Using the spin of an open shell in a 2-RDM bound: 7 electrons in 5 orbitals of the radical cation of cyclic ozone

O₃⁺, the radical cation of cyclic ozone (SMILES O1OO1, with its heavy atoms numbered from the left). Bond lengths in Å: O1–O2 1.29. We keep 7 electrons in 5 localized ROHF/cc-pVDZ orbitals of the doublet, and freeze the other 16. Filled in the mean field: 1 = σ(O1–O2), 2 = p(O1), 3 = p(O3). Half filled: 4 = p(O2). Empty: 5 = σ*(O1–O2).

H = Σ h_pq E_pq + ½ Σ (pq|rs)(E_pq E_rs − δ_qr E_ps), where E_pq = a_p†a_q + b_p†b_q, and a and b annihilate up and down electrons. Our bounds are for this finite model, defined by these rounded integrals, with h_pq = h_qp, (pq|rs) = (qp|rs) = (rs|pq) and all others zero. All energies are in millihartree.
h11 = −5044, h22 = −4139, h33 = −3744, h44 = −3938, h55 = −3905, h15 = −48, h23 = −155, h24 = −60, h34 = −183
(11|11) = 856, (11|22) = 614, (11|33) = 400, (11|44) = 632, (11|55) = 753, (22|22) = 768, (22|33) = 356, (22|44) = 447, (22|55) = 639, (33|33) = 768, (33|44) = 447, (33|55) = 377, (44|44) = 747, (44|55) = 583, (55|55) = 736
(12|12) = 38, (13|13) = 4, (14|14) = 29, (15|15) = 220, (23|23) = 9, (24|24) = 77, (25|25) = 33, (34|34) = 77, (35|35) = 3, (45|45) = 28
(11|15) = −35, (11|23) = 19, (11|24) = 21, (11|34) = 80, (22|15) = 146, (22|23) = −16, (22|24) = −111, (22|34) = 29, (33|15) = −26, (33|23) = −16, (33|24) = 29, (33|34) = −111, (44|15) = −148, (44|23) = 34, (44|24) = 102, (44|34) = 102, (55|15) = 27, (55|23) = 7, (55|24) = −16, (55|34) = 70
(12|13) = 6, (12|14) = 13, (12|25) = 24, (12|35) = −6, (12|45) = −22, (13|14) = 9, (13|25) = −2, (13|35) = −3, (13|45) = −8, (14|25) = −12, (14|35) = −7, (14|45) = −24, (15|23) = −26, (15|24) = −103, (15|34) = −43, (23|24) = 19, (23|34) = 19, (24|34) = 26, (25|45) = −3, (35|45) = 8

How cheaply can we narrow the window on the energy E of the lowest doublet, and how much comes from its spin alone? The variational 2-RDM (two-electron reduced density matrix) lower bound, or bootstrap, is a semidefinite program. Its unknowns are the one- and two-body moments (expectation values), and it minimizes ⟨H⟩ under conditions that the true state meets. The moments that it finds, the minimizer, need not be those of any state. They can be taken real, and averaged over spin rotations and the changes of orbitals' signs that leave H unchanged. For an open shell, averaging over rotations makes the program smaller but the bound weaker. We start with the sum rules ⟨N⟩ = 7, ⟨E_pq N⟩ = 7⟨E_pq⟩ and ⟨S²⟩ = ¾, and with ⟨O†O⟩ ≥ 0 for every O that removes two electrons (the P condition), adds two (Q) or moves one (G). Our plan from the start is to take the state with Sz = S in place of the average over rotations. In the first step we compare that with some cheap conditions, and then we set a target for the gap. At each later step we try further conditions, going on to larger ones, up to a limit, if none gains much. We shortlist them by their results, and from that list keep the cheapest that meets the target, or else the cheapest that gains at least nine tenths as much as the best.

For orbital 1, say, α1 = a1†a1, β1 = b1†b1, α1′ = 1 − α1, n1 = E11, m1 = 2 − n1, S1 is its spin, and s1 and d1 project on single and double occupation. A configuration lists the number of electrons in each orbital. The upper bound comes from a trial state, here the lowest doublet eigenvector, at −19193.484. Its main configurations, with their weights rounded down, are 22210 95.6%, 21220 1.7%, 11221 1.3%, 02212 0.90%, 22120 0.13%, 12211 0.13%. Numbers are computed in floating point unless they are called proved. Proved bounds are rounded outwards. Unproved energies and gains can be off by 1 in their last digit, as we round them so that they add up. Working uses the printed numbers, an expectation value given without working uses the unrounded moments, and a 0 may be a small number rounded.

Step 1. P, Q and G give −19196.485, which leaves a gap of 3.001. We show a few of the moments, rounded, in units of 10⁻⁵. We mostly pick ones that differ a lot from the trial state's, or that a test below depends on.
moment | meaning | trial state | minimizer
d5 | σ*(O1–O2) doubly occupied | 991 | 1393
S1·S4 | spin correlation of σ(O1–O2) and p(O2) | 10 | 392
S1·S5 | spin correlation of σ(O1–O2) and σ*(O1–O2) | −992 | −1051
S2·S4 | spin correlation of p(O1) and p(O2) | −1 | 6
S4·S5 | spin correlation of p(O2) and σ*(O1–O2) | −99 | −323
E51 | an electron from σ(O1–O2) to σ*(O1–O2) | 4711 | 4842
E41E54 | electrons from σ(O1–O2) to p(O2) and from p(O2) to σ*(O1–O2) | 527 | 3739
Against the trial state, the minimizer changes the terms of H that move no electrons by +5.75. Among the others, it saves most on moving an electron from σ(O1–O2) to σ*(O1–O2) (−3.74), then two electrons from σ(O1–O2) and p(O1) to p(O2) and σ*(O1–O2) (−2.40), then a pair from σ(O1–O2) to σ*(O1–O2) (−2.01).

In this step we search separately for inequalities that involve the total spin, and reserve up to two numbered tests for them, even if other kinds of test promise more. To find the other numbered tests, we scan thousands of simple inequalities and equations at the minimizer, and pick a few that it breaks, favouring short ones with a large estimated gain.

(1) While p(O2) holds one electron, the other orbitals have spin 0 or 1, to make ½ in all. Then S4·S = ½(S² + S4² − (S − S4)²) is ¾ or −¼. So S4·S ≤ ¾ s4.
⟨S4·S⟩ = ⟨¾ s4 + S1·S4 + S2·S4 + S3·S4 + S4·S5⟩ = ¾(96488) + 392 + 6 + (−4) + (−323) = 72437
⟨¾ s4 − S4·S⟩ = ¾(96488) − 72437 = −71, which is impossible. The trial state gives 89. Mixing in 71/160 ≈ 44% of the trial state would repair it, so alone it can close at most that much of the gap.

(2) The spin of σ(O1–O2) can couple to σ*(O1–O2) only while that holds one electron, and S1·S5 is −¾ in a singlet and ¼ in a triplet. So S1·S5 ≥ −¾ s5.
⟨¾ s5 + S1·S5⟩ = ¾(1220) + (−1051) = −136, which is impossible. The trial state gives 118. So alone it can close at most 136/254 ≈ 54% of the gap.

Erdahl's T2 condition is ⟨O†O + OO†⟩ ≥ 0 for any sum O of products of a creator followed by two annihilators. The three-body terms cancel.
(3) This tests the amplitude for moving an electron from σ(O1–O2) to σ*(O1–O2) with the T2 operators u = a4†a1a5, v = b4†a1b1 and w = b4†a5b5, writing (u,v) for ⟨u†v + vu†⟩.
(u,u) = ⟨α1α4′α5 + α1′α4α5′⟩ = ⟨α5 + α1′α4 − α1′α5 − α4α5⟩ = 2003 + 1113 − 1830 − 1231 = 55
(v,v) = ⟨α1β1β4′ + α1′β1′β4⟩ = ⟨1 − α1′ − β1′ − β4 + α1′β1′ + α1′β4 + β1′β4⟩ = 100000 − 1831 − 1831 − 51748 + 975 + 1374 + 1113 = 48052
(w,w) = ⟨β4′α5β5 + β4α5′β5′⟩ = ⟨β4 − β4α5 − β4β5 + α5β5⟩ = 51748 − 1446 − 1231 + 1393 = 50464
(u,v) = ⟨a5†b4†b1a4⟩ = 2448
(u,w) = ⟨−a4†b5†b4a1⟩ = −2448
(v,w) = ⟨a5†b5†b1a1⟩ = −9745
For O = 20u − v + w, (O,O) = 400(55) + 48052 + 50464 − 40(2448) + 40(−2448) − 2(−9745) = −55834, which is impossible. The trial state gives 58745. So alone it can close at most 55834/114579 ≈ 49% of the gap.

T2′ extends T2 by letting each of its two squares add its own single annihilators, on any of the same orbitals, to O. Braces limit O to some orbitals. Three sets in braces give the orbitals for each of O's three factors. Doublet or quartet limits O to that spin. We can ask that a few orbitals have a positive reduced density matrix, with only the electron numbers and spins that the other orbitals can complete. Its higher moments are new unknowns, shared with any other condition on those orbitals.
A condition's cost is its number of Lagrange multipliers: one for an equation or inequality, and r(r + 1)/2 for each spin block with r rows, which makes 1000 for P, Q and G. Its least eigenvalue is that of its matrix at the current minimizer, in the moments' units, with a row for each distinct product of operators. Its gain is the rise in the bound when we add it and solve again. A density matrix has a row for each allowed state. Higher moments are chosen to make the least eigenvalue as large as possible, even where kept conditions share them.
Instead of averaging over rotations, we can take the member |ψ⟩ of the multiplet with Sz = S. Its up and down moments are then separate unknowns, the sum rules say that N↑ − 4, N↓ − 3 and S₊ = Σ a_p†b_p annihilate it, and each block has one change in Sz instead of one spin.
To search for good orbitals for a type of condition, we estimate the gains of many choices, solve with up to three of the most promising, and list the best. Other candidates may just take the orbitals of a numbered test. In all we solve with 13 conditions, and list 10.
condition | cost | least eigenvalue | gain
(2) alone | 1 | – | 0.031
(3) alone | 1 | – | 0.308
(1) alone | 1 | – | 0.010
(1) for every choice of orbitals | 5 | – | 0.010
(2) for every choice of orbitals | 20 | – | 0.031
density matrix of {1,4,5} | 70 | −91 | 1.542
density matrices of {1,2,5}, {1,4,5} and {2,4,5} | 210 | −95 | 2.199
quartet T2 on {1,2,4,5} | 300 | −327 | 1.518
T2′ on {1,5}†{1,5}{2,4} | 336 | −488 | 1.501
P, Q and G for Sz = S | 2795 | – | 2.223
Taking Sz = S gains most in this table, but we put a low cap on the others' cost. Adding all of T1 instead, as defined below, would gain 1.248 at a cost of 875. As planned, we take Sz = S from now on, and the gap falls to 0.778. We set a target of 0.05.

Step 2.
moment | meaning | trial state | minimizer
s4 | p(O2) singly occupied | 96750 | 96465
m1n5 | holes in σ(O1–O2) times electrons in σ*(O1–O2) | 5090 | 5365
α2 − β2 | spin density of p(O1) | 3041 | 3300
α4 − β4 | spin density of p(O2) | 96632 | 96328
E51E42 | electrons from σ(O1–O2) to σ*(O1–O2) and from p(O1) to p(O2) | 15711 | 16449

(4) In a doublet, the spins of σ(O1–O2) and σ*(O1–O2) are correlated equally along every axis, since 3 S1z S5z − S1·S5 has spin 2, which can't couple ½ to ½.
⟨3 S1z S5z − S1·S5⟩ = ⟨−½ α1′α5 + ½ β1′α5 + ½ α1′β5 + a1†b5†b1a5 − ½ β1′β5⟩ = −½(1768) + ½(1020) + ½(942) + 708 − ½(1634) = −12, which is impossible.

(5) This tests the amplitude for moving two electrons from p(O1) and p(O2) to σ(O1–O2) and σ*(O1–O2) with the T2 operators u = a2†b2b4, v = a2†b1b5 and w = a4†b1b5.
(u,u) = ⟨α2′β2β4 + α2β2′β4′⟩ = ⟨β2′ − α2′β2′ + α2′β4 − β2′β4⟩ = 3413 − 83 + 24 − 3353 = 1
(v,v) = ⟨β1α2′β5 + β1′α2β5′⟩ = ⟨β1′ − β1′α2′ − β1′β5 + α2′β5⟩ = 1687 − 20 − 1634 + 83 = 116
(w,w) = ⟨β1α4′β5 + β1′α4β5′⟩ = ⟨β5 + β1′α4 − β1′β5 − α4β5⟩ = 1701 + 1629 − 1634 − 1692 = 4
(u,v) = ⟨b1†b5†b4b2⟩ = 53
(u,w) = 0
(v,w) = ⟨a4†a2β1′ − a4†a2β5⟩ = −34 − (−6) = −28
For O = 2u − v − w, (O,O) = 4(1) + 116 + 4 − 4(53) − 4(0) + 2(−28) = −144, which is impossible. The trial state gives 12.3.

T1 is like T2, but for products of three annihilators. Spin-resolved P, Q and G count only the part of O|ψ⟩ whose spin equals its Sz = M ≥ 0. With O′ = [S₊, O] and O″ = [S₊, O′], its squared norm is ⟨O†O⟩ − ⟨O′†O′⟩/(2M + 2) + ⟨O″†O″⟩/(2(2M + 2)(2M + 3)). The quadrupole sum rules say that all two-body operators of spin 2 have zero expectation in a doublet. A triangle inequality says that the probabilities of an occupation pattern on three spin orbitals and of its opposite have a nonnegative sum.
We solve with 16 conditions, and list 12.
condition | cost | least eigenvalue | gain
(5) alone | 1 | – | 0.043
(5) with any coefficients | 6 | −24 | 0.049
quadrupole sum rules | 55 | – | 0.081
T1 on {1,2,5} | 92 | −90 | 0.115
density matrix of {1,2,5} | 100 | – | 0.171
T2 on {2,3,4}†{1}{1,5} | 168 | −31 | 0.010
T2′ on {2,4} | 216 | −4.5 | 0.002
spin-resolved P | 380 | 7.8 | 0.000
spin-resolved Q | 380 | 0 | 0.000
all triangle inequalities | 480 | 0.83 | 0.000
T1 on {1,2}{1,4,5}{2,4,5} | 526 | −105 | 0.297
spin-resolved G | 1600 | −25 | 0.065
We keep T1 on {1,2}{1,4,5}{2,4,5}, and the gap falls to 0.481.

Step 3.
moment | meaning | trial state | minimizer
n5 | electrons in σ*(O1–O2) | 3463 | 3591
m3n5 | holes in p(O3) times electrons in σ*(O1–O2) | 42 | 116
α4 − β4 | spin density of p(O2) | 96632 | 96608
α5 − β5 | spin density of σ*(O1–O2) | 233 | 249
E51² | a pair from σ(O1–O2) to σ*(O1–O2) | −18575 | −18923

(6) In a doublet, the spins of σ(O1–O2) and p(O3) are correlated equally along every axis, since S1·S3 − 3 S1z S3z has spin 2, which can't couple ½ to ½.
⟨S1·S3 − 3 S1z S3z⟩ = ⟨−½ α1′α3′ + ½ β1′α3′ + ½ α1′β3′ − a1†b3†b1a3 − ½ β1′β3′⟩ = −½(0) + ½(2) + ½(28) − 6 − ½(40) = −11, which is impossible.

We solve with 14 conditions, and list 10.
condition | cost | least eigenvalue | gain
quadrupole sum rules | 55 | – | 0.075
T1 on {1,2,3} | 92 | 95624 | 0.000
density matrix of {2,3,4} | 100 | – | 0.030
density matrix of {1,2,5} | 100 | – | 0.024
T2′ on {1,2} | 216 | 7.0 | 0.000
T1 on {1,5}{1,5}{2,3,4,5} | 318 | −55 | 0.260
spin-resolved P | 380 | 4.0 | 0.000
spin-resolved Q | 380 | 0 | 0.000
T2 on {1}†{1,5}{2,3,4} | 384 | −21 | 0.155
spin-resolved G | 1600 | −20 | 0.051
The last addition has cut the gain of the density matrix of {1,2,5} from 0.171 to 0.024. We keep T1 on {1,5}{1,5}{2,3,4,5}, and the gap falls to 0.221.

Step 4.
moment | meaning | trial state | minimizer
m1 | holes in σ(O1–O2) | 3285 | 3267
α4 − β4 | spin density of p(O2) | 96632 | 96561
α5 − β5 | spin density of σ*(O1–O2) | 233 | 288
S2·S4 | spin correlation of p(O1) and p(O2) | −1 | −39
E51² | a pair from σ(O1–O2) to σ*(O1–O2) | −18575 | −18664
Against the trial state, the minimizer changes the terms of H that move no electrons by +0.544. Among the others, it saves most on moving a pair from σ(O1–O2) to σ*(O1–O2) (−0.195), then two electrons from σ(O1–O2) and p(O3) to p(O2) and σ*(O1–O2) (−0.177), then an electron from p(O1) to p(O2) (−0.128).

(7) In a doublet, the spins of p(O1) and p(O2) are correlated equally along every axis, since 3 S2z S4z − S2·S4 has spin 2, which can't couple ½ to ½.
⟨3 S2z S4z − S2·S4⟩ = ⟨−½ α2′α4 + ½ β2′α4 + ½ α2′β4 + a2†b4†b2a4 − ½ β2′β4⟩ = −½(139) + ½(3132) + ½(33) + 21 − ½(3096) = −14, which is impossible.

(8) This tests the amplitude for moving an electron from σ(O1–O2) to σ*(O1–O2) with the T2 operators u = a1†b1b5, v = a4†b1b4, w = a5†b1b5 and x = a2†b1b4.
(u,u) = ⟨α1′β1β5 + α1β1′β5′⟩ = ⟨β1′ − α1′β1′ + α1′β5 − β1′β5⟩ = 51
(v,v) = ⟨β1α4′β4 + β1′α4β4′⟩ = ⟨β4 + β1′α4 − β1′β4 − α4β4⟩ = 999
(w,w) = ⟨β1α5′β5 + β1′α5β5′⟩ = ⟨β5 + β1′α5 − β1′β5 − α5β5⟩ = 56
(x,x) = ⟨β1α2′β4 + β1′α2β4′⟩ = ⟨β1′ − β1′α2′ − β1′β4 + α2′β4⟩ = 972
(u,v) = ⟨−a4†b5†b4a1⟩ = −232
(u,w) = ⟨a5†a1β1′ − a5†a1β5⟩ = 0
(u,x) = ⟨−a2†b5†b4a1⟩ = −126
(v,w) = ⟨−a4†b5†b4a5⟩ = −75
(v,x) = ⟨a4†a2β1′ − a4†a2β4⟩ = 9
(w,x) = ⟨−a5†b4†b5a2⟩ = −36
For O = 8u + 2v + 2w + x, (O,O) = 64(51) + 4(999) + 4(56) + 972 + 32(−232) + 32(0) + 16(−126) + 8(−75) + 4(9) + 4(−36) = −1692, which is impossible. The trial state gives 114.

We solve with 15 conditions, and list 12.
condition | cost | least eigenvalue | gain
(8) alone | 1 | – | 0.043
quadrupole sum rules | 55 | – | 0.123
T1 on {1,2,3} | 92 | 95638 | 0.000
density matrix of {2,4,5} | 100 | – | 0.034
(8) for every choice of orbitals | 120 | – | 0.043
T2 on {1,5}†{2}{1,5} | 176 | −1.1 | 0.000
T2′ on {1,2} | 216 | 11 | 0.000
spin-resolved Q | 380 | 0 | 0.000
spin-resolved P | 380 | 23 | 0.000
T2 on {1}†{1,5}{2,3,4} | 384 | −20 | 0.059
T1 on {2,4}{1,2,5}{1,4,5} | 526 | −0.15 | 0.000
spin-resolved G | 1600 | −22 | 0.050
The last addition has raised the gain of the quadrupole sum rules from 0.075 to 0.123. We keep the quadrupole sum rules, and the gap falls to 0.098.

Step 5.
moment | meaning | trial state | minimizer
m1 | holes in σ(O1–O2) | 3285 | 3266
m3n5 | holes in p(O3) times electrons in σ*(O1–O2) | 42 | 100
α2 − β2 | spin density of p(O1) | 3041 | 3011
α3 − β3 | spin density of p(O3) | 169 | 187
E51E43 | electrons from σ(O1–O2) to σ*(O1–O2) and from p(O3) to p(O2) | 2282 | 2505

(9) This tests the amplitude for moving two electrons from σ(O1–O2) and p(O1) to p(O2) and σ*(O1–O2) with the T2 operators u = a1†b1b2, v = a1†b1b3, w = a2†b1b5 and x = a1†b4b5.
(u,u) = ⟨α1′β1β2 + α1β1′β2′⟩ = ⟨α1′ − α1′β1′ − α1′β2′ + β1′β2′⟩ = 550
(v,v) = ⟨α1′β1β3 + α1β1′β3′⟩ = ⟨α1′ − α1′β1′ − α1′β3′ + β1′β3′⟩ = 758
(w,w) = ⟨β1α2′β5 + β1′α2β5′⟩ = ⟨β1′ − β1′α2′ − β1′β5 + α2′β5⟩ = 158
(x,x) = ⟨α1′β4β5 + α1β4′β5′⟩ = ⟨1 − α1′ − β4 − β5 + α1′β4 + α1′β5 + β4β5⟩ = 95665
(u,v) = ⟨b3†b2α1′ − b3†b2β1′⟩ = −48
(u,w) = ⟨−a1†b5†b2a2⟩ = −16
(u,x) = ⟨b4†b5†b2b1⟩ = −7170
(v,w) = ⟨−a1†b5†b3a2⟩ = −41
(v,x) = ⟨b4†b5†b3b1⟩ = −1075
(w,x) = ⟨−a2†b4†b1a1⟩ = −1
For O = 13u + 2v + 2w + x, (O,O) = 169(550) + 4(758) + 4(158) + 95665 + 52(−48) + 52(−16) + 26(−7170) + 8(−41) + 4(−1075) + 4(−1) = −2101, which is impossible. The trial state gives 298.

We solve with 14 conditions, and list 9.
condition | cost | least eigenvalue | gain
(9) alone | 1 | – | 0.021
T1 on {1,2,3} | 92 | 95653 | 0.000
density matrix of {1,2,5} | 100 | – | 0.013
T2′ on {1,2} | 216 | 5.0 | 0.000
spin-resolved Q | 380 | 0 | 0.000
spin-resolved P | 380 | 12 | 0.000
T1 on {1,2,3,5} | 620 | −15 | 0.018
T2 on {1,5}†{1,5}{3,4} | 672 | −18 | 0.043
spin-resolved G | 1600 | −1.2 | 0.002
We keep T2 on {1,5}†{1,5}{3,4}, and the gap falls to 0.055.

Step 6.
moment | meaning | trial state | minimizer
m3n5 | holes in p(O3) times electrons in σ*(O1–O2) | 42 | 76
α2 − β2 | spin density of p(O1) | 3041 | 3019
α3 − β3 | spin density of p(O3) | 169 | 190
E21² | a pair from σ(O1–O2) to p(O1) | 545 | 555
E51E43 | electrons from σ(O1–O2) to σ*(O1–O2) and from p(O3) to p(O2) | 2282 | 2389

(10) This tests the amplitude for moving a pair from σ(O1–O2) to p(O1) with the T2 operators u = a1†b2b4, v = a2†b1b4, w = a2†b3b5 and x = a5†b2b4.
(u,u) = ⟨α1′β2β4 + α1β2′β4′⟩ = ⟨β2′ − α1′β2′ + α1′β4 − β2′β4⟩ = 98
(v,v) = ⟨β1α2′β4 + β1′α2β4′⟩ = ⟨β1′ − β1′α2′ − β1′β4 + α2′β4⟩ = 979
(w,w) = ⟨α2′β3β5 + α2β3′β5′⟩ = ⟨β3′ − α2′β3′ + α2′β5 − β3′β5⟩ = 240
(x,x) = ⟨β2β4α5′ + β2′β4′α5⟩ = ⟨β4 − β2′β4 + β2′α5 − β4α5⟩ = 232
(u,v) = ⟨−a2†b2†b1a1⟩ = −277
(u,w) = 0
(u,x) = ⟨a5†a1β2′ − a5†a1β4⟩ = 54
(v,w) = ⟨b3†b5†b4b1⟩ = 230
(v,x) = ⟨−a5†b1†b2a2⟩ = −82
(w,x) = 0
For O = 9u + 3v − 3w − x, (O,O) = 81(98) + 9(979) + 9(240) + 232 + 54(−277) − 54(0) − 18(54) − 18(230) − 6(−82) + 6(0) = −437, which is impossible. The trial state gives 174.

We solve with 11 conditions, and list 8.
condition | cost | least eigenvalue | gain
(10) with any coefficients | 10 | −5.0 | 0.006
density matrix of {2,3,4} | 100 | – | 0.005
T2′ on {1,2} | 216 | 3.6 | 0.000
spin-resolved P | 380 | 10 | 0.000
spin-resolved Q | 380 | 0 | 0.000
all triangle inequalities | 480 | 2.8 | 0.000
T1 on {1,2,3,5} | 620 | −6.2 | 0.005
spin-resolved G | 1600 | −0.98 | 0.003
We keep (10) with any coefficients, and the gap falls to 0.049.

That meets the target. All three spin-resolved conditions and the quadrupole sum rules, in place of our additions, would leave 0.686. Leaving out each addition in turn would lose 0.000, 0.287, 0.082, 0.045 and 0.006. So T1 on {1,2}{1,4,5}{2,4,5}, the costliest that the target can spare, could now be dropped, which would save 526 and leave a gap of 0.049. For comparison, P, Q and G for Sz = S would leave 0.059 with all of T1 at a cost of 2660, or 0.000 with all of T2′ at a cost of 36960.

For the conditions that we kept, the Lagrange multipliers write H as a constant plus terms with nonnegative expectation values (a sum-of-squares certificate, too long to print). Rounding them and the trial state, checking in exact arithmetic and rounding the result outwards proves −19193.534 ≤ E ≤ −19193.483. Strictly, that window is slightly wider than the target.
Evaluating the certificate in the trial state shows where the remaining gap is, rounded so as to add up: 0.021 in Q, 0.006 in G, 0.001 in T1 on {1,2}{1,4,5}{2,4,5}, 0.018 in T1 on {1,5}{1,5}{2,3,4,5} and 0.003 in (10) with any coefficients. The other conditions have under 0.001 each.